A particle in a polyiamond of 38 triangles

·· ·· ·· ·· ▲A ·· ▲B ·· ▲C ··
▼D ▲E ▼F ▲G ▼H ▲I ▼J ▲K ▼L ▲M
▲N ▼O ▲P ▼Q ▲R ▼S ▲T ▼U ▲V ▼W
▼X ▲Y ▼Z ▲a ▼b ▲c ▼d ▲e ▼f ··
▲g ▼h ▲i ▼j ·· ▼k ▲l ·· ·· ··

These equilateral triangles of side 1 are joined along their common edges. Bound the lowest eigenvalue λ₁ of the continuum −∇² with hard walls. How much must be known about the higher levels?

Bounds are rounded outwards (lower ones down, upper ones up), and the tabulated levels μ are rounded down and Ritz values up. Gaps come from the printed bounds.

The area is 19√3/2, so Faber–Krahn gives λ₁ ≥ 1.104. Along the three lattice directions, chord lengths ℓ are at most (5, 5, 4) in G, H, I, P, Q, R, S, Z, a and b; (5, 4, 4) in T, c and d; (5, 5, 3) in J and Y. Each chord costs at least π²/ℓ², |∇ψ|² is 2/3 of the three squared derivatives' sum, and no triangle, listed or not, has a smaller Σ1/ℓ² than the first, so λ₁ ≥ (2π²/3)(1/25 + 1/25 + 1/16) ≥ 0.9376.

Crouzeix–Raviart functions are linear on each triangle and match only at edge midpoints. Their lowest level μ obeys μu = 16u − 4s, where s sums u over the other edges of an edge's two triangles. By Collatz–Wielandt, the largest s/u for any positive u on the 46 inner edges bounds μ from below:

edge | u | s | s/u ≤
AH | 33 | 58 + 64 = 122 | 3.697
BJ | 31 | 62 + 51 = 113 | 3.646
CL | 16 | 39 + 18 = 57 | 3.563
DE | 17 | 26 + 36 = 62 | 3.648
EF | 26 | 17 + 36 + 43 = 96 | 3.693
EO | 36 | 17 + 26 + 30 + 58 = 131 | 3.639
FG | 43 | 26 + 58 + 74 = 158 | 3.675
GH | 58 | 33 + 43 + 74 + 64 = 214 | 3.690
GQ | 74 | 43 + 58 + 79 + 91 = 271 | 3.663
HI | 64 | 33 + 58 + 62 + 83 = 236 | 3.688
IJ | 62 | 31 + 64 + 83 + 51 = 229 | 3.694
IS | 83 | 64 + 62 + 94 + 85 = 305 | 3.675
JK | 51 | 31 + 62 + 39 + 56 = 188 | 3.687
KL | 39 | 16 + 51 + 56 + 18 = 141 | 3.616
KU | 56 | 51 + 39 + 69 + 46 = 205 | 3.661
LM | 18 | 16 + 39 + 11 = 66 | 3.667
MW | 11 | 18 + 22 = 40 | 3.637
NO | 30 | 36 + 16 + 58 = 110 | 3.667
NX | 16 | 30 + 26 = 56 | 3.500
OP | 58 | 36 + 30 + 79 + 68 = 213 | 3.673
PQ | 79 | 74 + 58 + 68 + 91 = 291 | 3.684
PZ | 68 | 58 + 79 + 51 + 63 = 251 | 3.692
QR | 91 | 74 + 79 + 94 + 88 = 335 | 3.682
RS | 94 | 83 + 91 + 88 + 85 = 347 | 3.692
Rb | 88 | 91 + 94 + 71 + 69 = 325 | 3.694
ST | 85 | 83 + 94 + 69 + 68 = 314 | 3.695
TU | 69 | 56 + 85 + 68 + 46 = 255 | 3.696
Td | 68 | 85 + 69 + 58 + 39 = 251 | 3.692
UV | 46 | 56 + 69 + 22 + 23 = 170 | 3.696
VW | 22 | 11 + 46 + 23 = 80 | 3.637
Vf | 23 | 46 + 22 + 17 = 85 | 3.696
XY | 26 | 16 + 51 + 29 = 96 | 3.693
YZ | 51 | 68 + 26 + 29 + 63 = 186 | 3.648
Yh | 29 | 26 + 51 + 13 + 16 = 106 | 3.656
Za | 63 | 68 + 51 + 71 + 41 = 231 | 3.667
ab | 71 | 88 + 63 + 41 + 69 = 261 | 3.677
aj | 41 | 63 + 71 + 16 = 150 | 3.659
bc | 69 | 88 + 71 + 58 + 38 = 255 | 3.696
cd | 58 | 68 + 69 + 38 + 39 = 214 | 3.690
ck | 38 | 69 + 58 + 11 = 138 | 3.632
de | 39 | 68 + 58 + 17 = 143 | 3.667
ef | 17 | 23 + 39 = 62 | 3.648
gh | 13 | 29 + 16 = 45 | 3.462
hi | 16 | 29 + 13 + 16 = 58 | 3.625
ij | 16 | 41 + 16 = 57 | 3.563
kl | 11 | 38 | 3.455

So μ ≥ 16 − 4×122/33 = 40/33, from AH. Liu's bound 1/λ₁ ≤ 1/μ + (0.1893h)² allows for what such functions miss on triangles of side h. With h = 1 it gives λ₁ ≥ 1.161. From above, take a continuous piecewise linear ψ with these values on the lattice with h = 1/2, where dots lie on the wall:

                     ·       ·       ·
                   ·   ·   ·   ·   ·   ·
 ·   ·   ·   ·   ·   4   ·   3   ·   1   ·
   ·   2   5   7   9  10   9   7   5   3   ·
     ·   7  11  14  16  15  13  10   6   2   ·
   ·   6  12  16  18  18  16  13   9   4   ·
 ·   4   9  14  16  17  15  13   9   5   ·
   ·   5  10  12  11  10   9   6   4   ·
     ·   5   7   6   ·   4   ·   ·   ·
   ·   1   3   3   ·   ·   1   ·
 ·   ·   ·   ·   ·       ·   ·   ·

With Σψ² = 5318 and Σψψ′ = 14333 over neighbouring pairs, λ₁ ≤ 32(15954 − 14333)/(15954 + 14333) ≤ 1.713. On finer meshes, the same two methods give:

h | edges | μ | lower | upper | gap/upper | time
1/2 | 206 | 1.4418 | 1.423 | 1.701 | 16% | 20 ms
1/4 | 868 | 1.50808 | 1.503 | 1.609 | 6.6% | 30 ms
1/8 | 3560 | 1.535 | 1.533 | 1.576 | 2.7% | 80 ms
1/16 | 14416 | 1.5464 | 1.546 | 1.564 | 1.2% | 1.1 s (also bounding λ₂ to λ₅)

The finest mesh also proves λ₂ ≥ ρ = 2.76. For a normalized trial state u of energy Λ < ρ and a field σ with div σ = −Λu, let η² = ∫|σ − ∇u|². Lehmann–Goerisch gives 1/λ₁ ≤ 1/Λ + ρη²/(Λ²(ρ − Λ)).

degree | triangles | η² | lower | upper Λ | gap/upper | time
2 | 152 | 0.0324 | 1.504 | 1.5771 | 4.6% | 20 ms
4 | 152 | 0.0084 | 1.540 | 1.560 | 1.3% | 30 ms
2 | 300, graded | 0.00426 | 1.5485 | 1.5583 | 0.63% | 30 ms
4 | 448, graded | 3.9×10⁻⁵ | 1.554466 | 1.554556 | 0.0058% | 0.1 s

Keep degree 4 without grading, whose lowest Ritz values are 1.560, 2.776, 4.548 and 4.997. With n states, ρ must bound level n + 1 and exceed the n-th of these.

n | source of ρ | ρ | λ₁ ≥ | gap/1.560
1 | two equal discs (Krahn–Szegő) | 2.20 | 1.531 | 1.9%
1 | h = 1/2 | 2.59 | 1.538 | 1.4%
1 | h = 1/4 | 2.71 | 1.540 | 1.3%
1 | h = 1/16 | 2.76 | 1.540 | 1.3%
2 | h = 1/16 | 4.53 | 1.547 | 0.83%
4 | h = 1/16 | 6.17 | 1.548 | 0.77%